Bounds on He₄H⁷⁺ (centred tetrahedron, R = 1.25 bohr) carried over from other molecules

Two electrons move in the continuum around fixed nuclei: He(1), He(2), He(3) and He(4) form a regular tetrahedron, at a distance R from H at its centre, where R = 1.25. In atomic units Ĥ = h₁ + h₂ + 1/r₁₂, with h = −∇²/2 − 1/r_H − 2/r_He(1) − 2/r_He(2) − 2/r_He(3) − 2/r_He(4). Energies omit the nuclear repulsion, 4·2/1.25 + 6·4/2.0412 ≈ 18.158. The point group is Td, with H at (0, 0, 0) and He(1) at (0.72, 0.72, 0.72) and the others placed by symmetry. How well do certified results for other charges and sizes bound the energy E of its lowest singlet and triplet, with no new integral?

Bounds are rounded outwards (lower ones down, upper ones up), with L/κ and its weighted sum rounded down and the cost of missing charge up. Percentages come from the printed numbers.

Let another molecule have the certified lower bound L, and fit on some of these centres when enlarged κ times. Scaling gives κT − ΣZ/r + 1/r₁₂ ≥ L/κ with its charges Z, where T is the kinetic energy. Averaging over equivalent placings shares those charges out. From a library of solved molecules of comparable charge and size, a linear program picks some, with weights w that use no more repulsion than Ĥ has (Σw ≤ 1), and leave a share t = 1 − Σwκ ≥ 0 of T. If charges totalling z are missing once w is rounded down, they and tT are bounded like a hydrogenic atom, which costs z²/t for singlets and 5z²/(8t) for triplets. Then E is at least Σ wL/κ less that cost. Each row names a molecule, its charges and the centres that it is put on, and κ is the first two centres' distance here over that in the molecule (rounded up if irrational).

singlets of diatomics | L | κ | Z at H | Z at He(1) | L/κ | w
Li₂⁴⁺ (3, 3) on H, He(1) | −11.539 | 1.25/2 = 0.625 | 3 | 0.75 | −18.463 | 0.333
Li₂⁴⁺ (3, 3) on He(1), He(2) | −10.670 | 2.041241/3 ≈ 0.68042 | 0 | 1.5 | −15.682 | 0.16
B₂⁸⁺ (5, 5) on He(1), He(2) | −29.508 | 2.041241/2 ≈ 1.02063 | 0 | 2.5 | −28.912 | 0.018
C₂¹⁰⁺ (6, 6) on He(1), He(2) | −43.354 | 2.041241/1.5 ≈ 1.36083 | 0 | 3 | −31.859 | 0.487
weighted sum |  | 0.99808775 | 0.999 | 1.99575 | −24.6931 | 0.998

With z = 0.001 + 4·0.00425 and t = 0.00191225, E ≥ −24.6931 − 0.1695 = −24.8626.

singlets of up to four centres | L | κ | Z at H | Z at He(1) | L/κ | w
Li₂⁴⁺ (3, 3) on H, He(1) | −10.670 | 1.25/3 = 5/12 | 3 | 0.75 | −25.608 | 0.029
C₂¹⁰⁺ (6, 6) on H, He(1) | −43.354 | 1.25/1.5 = 5/6 | 6 | 1.5 | −52.025 | 0.152
N₂¹²⁺ (7, 7) on He(1), He(2) | −57.682 | 2.041241/1.5 ≈ 1.36083 | 0 | 3.5 | −42.388 | 0.075
He₄⁶⁺ (2, 2, 2, 2) on He(1), He(2), He(3), He(4) | −10.481 | 2.041241/2 ≈ 1.02063 | 0 | 2 | −10.270 | 0.743
weighted sum |  | 0.99914034 | 0.999 | 1.99825 | −19.4602 | 0.999

With z = 0.001 + 4·0.00175 and t = 0.00085966, E ≥ −19.4602 − 0.0745 = −19.5347.

singlets of up to five centres | L | κ | Z at H | Z at He(1) | L/κ | w
HeH₄⁴⁺ (1, 2, 1, 1, 1) on H, He(1), He(2), He(3), He(4) | −4.887 | 1.25/3 = 5/12 | 1 | 1.25 | −11.729 | 0.066
He₅⁸⁺ (2, 2, 2, 2, 2) on H, He(1), He(2), He(3), He(4) | −15.650 | 1.25/1.25 = 1 | 2 | 2 | −15.650 | 0.466
B₃¹³⁺ (5, 5, 5) on He(1), He(2), He(3) | −46.156 | 2.041241/1 ≈ 2.04125 | 0 | 3.75 | −22.612 | 0.028
He₄⁶⁺ (2, 2, 2, 2) on He(1), He(2), He(3), He(4) | −10.481 | 2.041241/2 ≈ 1.02063 | 0 | 2 | −10.270 | 0.438
weighted sum |  | 0.99769094 | 0.998 | 1.9955 | −13.1985 | 0.998

With z = 0.002 + 4·0.0045 and t = 0.00230906, E ≥ −13.1985 − 0.1733 = −13.3718. From above, the library's best singlet trial function for this shape, that of H₅³⁺ (1, 1, 1, 1, 1) on H, He(1), He(2), He(3), He(4), with κ = 0.625, has T ≤ 1.102, 1/r₁₂ ≤ 0.545 and Σ1/r ≥ 1.879 at H and 1.024 at He(1)/He(2)/He(3)/He(4), so E ≤ 1.102/0.625² + (0.545 − 1.879 − 8·1.024)/0.625 ≤ −12.420.

triplets of diatomics | L | κ | Z at H | Z at He(1) | L/κ | w
Li₂⁴⁺ (3, 3) on H, He(1) | −11.508 | 1.25/2 = 0.625 | 3 | 0.75 | −18.413 | 0.333
Li₂⁴⁺ (3, 3) on He(1), He(2) | −10.670 | 2.041241/3 ≈ 0.68042 | 0 | 1.5 | −15.682 | 0.16
B₂⁸⁺ (5, 5) on He(1), He(2) | −29.508 | 2.041241/2 ≈ 1.02063 | 0 | 2.5 | −28.912 | 0.018
C₂¹⁰⁺ (6, 6) on He(1), He(2) | −43.352 | 2.041241/1.5 ≈ 1.36083 | 0 | 3 | −31.858 | 0.487
weighted sum |  | 0.99808775 | 0.999 | 1.99575 | −24.6760 | 0.998

With z = 0.001 + 4·0.00425 and t = 0.00191225, E ≥ −24.6760 − 0.1059 = −24.7819.

triplets of up to four centres | L | κ | Z at H | Z at He(1) | L/κ | w
N₂¹²⁺ (7, 7) on He(1), He(2) | −57.681 | 2.041241/1.5 ≈ 1.36083 | 0 | 3.5 | −42.387 | 0.045
ON¹³⁺ (8, 7) on H, He(1) | −70.569 | 1.25/1 = 1.25 | 8 | 1.75 | −56.456 | 0.125
B₃¹³⁺ (5, 5, 5) on He(1), He(2), He(3) | −44.750 | 2.041241/1 ≈ 2.04125 | 0 | 3.75 | −21.923 | 0.085
He₃H⁵⁺ (2, 2, 2, 1) on He(1), He(2), He(3), He(4) | −7.737 | 2.041241/2.5 ≈ 0.8165 | 0 | 1.75 | −9.476 | 0.744
weighted sum |  | 0.9984696 | 1 | 1.997 | −17.8781 | 0.999

With z = 4·0.003 and t = 0.0015304, E ≥ −17.8781 − 0.0589 = −17.9370.

triplets of up to five centres | L | κ | Z at H | Z at He(1) | L/κ | w
He₅⁸⁺ (2, 2, 2, 2, 2) on H, He(1), He(2), He(3), He(4) | −14.164 | 1.25/1.25 = 1 | 2 | 2 | −14.164 | 0.5
B₃¹³⁺ (5, 5, 5) on He(1), He(2), He(3) | −44.750 | 2.041241/1 ≈ 2.04125 | 0 | 3.75 | −21.923 | 0.025
He₃H⁵⁺ (2, 2, 2, 1) on He(1), He(2), He(3), He(4) | −7.737 | 2.041241/2.5 ≈ 0.8165 | 0 | 1.75 | −9.476 | 0.176
He₄⁶⁺ (2, 2, 2, 2) on He(1), He(2), He(3), He(4) | −9.861 | 2.041241/2 ≈ 1.02063 | 0 | 2 | −9.662 | 0.297
weighted sum |  | 0.99786236 | 1 | 1.99575 | −12.1675 | 0.998

With z = 4·0.00425 and t = 0.00213764, E ≥ −12.1675 − 0.0845 = −12.2520. From above, the library's best triplet trial function for this shape, that of H₅³⁺ (1, 1, 1, 1, 1) on H, He(1), He(2), He(3), He(4), with κ = 0.625, has T ≤ 1.400, 1/r₁₂ ≤ 0.387 and Σ1/r ≥ 1.533 at H and 1.037 at He(1)/He(2)/He(3)/He(4), so E ≤ 1.400/0.625² + (0.387 − 1.533 − 8·1.037)/0.625 ≤ −11.523.

Solving this system directly shows the losses. In brackets is each bound's distance from the direct upper bound, relative to the ionization energy (the ion's ground energy, from a separate trial function, less this level's upper bound: −6.734 + 12.595 = 5.861 for ¹A₁, −6.734 + 11.709 = 4.975 for ³T₂):

spin | direct enclosure | direct, without electron repulsion | carried lower bounds | carried upper bound
singlet | [−12.596133, −12.595904] | −13.470 (15%) | −24.8626 (209%), −19.5347 (118%), −13.3718 (13%) | −12.420 (3.0%)
triplet | [−11.7093305, −11.7092437] | −12.318 (12%) | −24.7819 (263%), −17.9370 (125%), −12.2520 (11%) | −11.523 (3.7%)

The carried bounds alone put the triplet at least 0.1680 above the singlet.